Ising network of six spins with a uniform cavity mode

With Pauli matrices X, Y, Z, and no cut-off on the quanta, whose energy is the unit,
H = h + a†a + gV(a + a†), g = 0.4,
h = 0.25(X₁ + X₂ + X₃ + X₄ + X₅ + X₆) + 0.5(Z₁Z₂ + Z₂Z₃ + Z₂Z₅ + Z₂Z₆ + Z₃Z₄ + Z₄Z₅ + Z₄Z₆),
V = Z₁ + Z₂ + Z₃ + Z₄ + Z₅ + Z₆.
Enclose the lowest energy E.

Bounds are rounded outwards (lower ones down, upper ones up). Gaps come from the printed numbers.

h has the lowest level −3.69076. With |A|² = A†A, dropping |a + gV|² leaves h − 0.16V² ≥ −4.338, where
V² = 6 + 2(Z₁Z₂ + Z₁Z₃ + Z₁Z₄ + Z₁Z₅ + Z₁Z₆ + Z₂Z₃ + Z₂Z₄ + Z₂Z₅ + Z₂Z₆ + Z₃Z₄ + Z₃Z₅ + Z₃Z₆ + Z₄Z₅ + Z₄Z₆ + Z₅Z₆).
The bound ignores the commutators
C = [h, V] = −0.5i(Y₁ + Y₂ + Y₃ + Y₄ + Y₅ + Y₆),
D = [V, C] = −X₁ − X₂ − X₃ − X₄ − X₅ − X₆,
C†C = 1.5 + 0.5(Y₁Y₂ + Y₁Y₃ + Y₁Y₄ + Y₁Y₅ + Y₁Y₆ + Y₂Y₃ + Y₂Y₄ + Y₂Y₅ + Y₂Y₆ + Y₃Y₄ + Y₃Y₅ + Y₃Y₆ + Y₄Y₅ + Y₄Y₆ + Y₅Y₆).

Eigenstates have ⟨[H, Va]⟩ = ⟨(C − V)a − gV²⟩ = 0. Adding cg times this and its adjoint turns the square into |a + g(1 − c)V − gcC|², and leaves h − g²[(1 + c²)V² − c(1 − c)D + c²C†C]. Its lowest level, a lower bound on E for any c, is at least −4.331 at c = 0.03, −4.328 at 0.05, −4.325 at 0.1, −4.328 at 0.15 and −4.338 at 0.2 (near the best of eleven values tried, 10 ms in all). For c = 0.1 the operator is
h − 0.1616V² + 0.0144D − 0.0016C†C = −0.972 + 0.2356(X₁ + X₂ + X₃ + X₄ + X₅ + X₆) − 0.0008(Y₁Y₂ + Y₁Y₃ + Y₁Y₄ + Y₁Y₅ + Y₁Y₆ + Y₂Y₃ + Y₂Y₄ + Y₂Y₅ + Y₂Y₆ + Y₃Y₄ + Y₃Y₅ + Y₃Y₆ + Y₄Y₅ + Y₄Y₆ + Y₅Y₆) + 0.1768(Z₁Z₂ + Z₂Z₃ + Z₂Z₅ + Z₂Z₆ + Z₃Z₄ + Z₄Z₅ + Z₄Z₆) − 0.3232(Z₁Z₃ + Z₁Z₄ + Z₁Z₅ + Z₁Z₆ + Z₂Z₄ + Z₃Z₅ + Z₃Z₆ + Z₅Z₆).

The adiabatic bound works with the coordinate q = (a + a†)/2 instead. The zero-point energy of an oscillator of frequency κ gives a†a ≥ (1 − κ²)q² − (1 − κ)/2, and what is left can be minimized at each q. The lowest level of h + 0.8qV is concave in q, so it lies above its chords, and its slope is at most 4.8 in size. At q = 0, ±0.4, …, ±2.8 it is at least −3.691, −4.295, −4.925, −5.577, −6.281, −7.213, −8.512, −10.174. With κ = 0.3 the worst piece is −3.621 − 1.63q + 0.91q² − 0.35, at q ≈ 0.896, so E ≥ −4.701. A finer and wider grid gives −4.699 at κ = 0.3, and a coherent state at q = 0.8 gives E ≤ −4.284.

Ritz gives −4.100 with 1 quantum, −4.238 with 2, −4.2943 with 4 and −4.298268 with 8. From below, E ≥ x if every 64×64 pivot Fₙ = h + n − x − (n + 1)g²VFₙ₊₁⁻¹V is positive, where a completed square shows Fₙ ≥ n/2 for large n. With that and Ritz at 32 quanta, E is in [−4.2982886, −4.2982885] (90 ms). Relative to the shift from h's level (≈ 0.608) the gaps are 6.5% (square), 4.4% (commutator) and 66% (adiabatic).

uncertified means | h | V² | D | C†C
lowest level at c = 0 | −3.60 | 4.59 | 1.59 | 1.46
at c = 0.1 | −3.61 | 4.55 | 1.50 | 1.47
Ritz state, with ⟨a†a⟩ ≈ 0.66 | −3.62 | 4.37 | 1.27 | 1.54

As g varies, with the lower bounds on the left:
g | square | commutator (c) | adiabatic (κ) | E | coherent state
0.1 | −3.729 | −3.728 (0.1) | −3.885 (0.82) | [−3.726, −3.725] | −3.723
0.2 | −3.843 | −3.840 (0.1) | −4.110 (0.65) | [−3.834, −3.833] | −3.827
0.3 | −4.041 | −4.034 (0.1) | −4.375 (0.45) | [−4.021, −4.020] | −4.011
0.4 | −4.338 | −4.325 (0.1) | −4.699 (0.3) | [−4.299, −4.298] | −4.284
0.6 | −9.541 | −9.540 (0.01) | −10.021 (0) | [−9.524, −9.523] | −9.513
0.8 | −19.577 | −19.577 (0) | −20.069 (0) | [−19.570, −19.569] | −19.566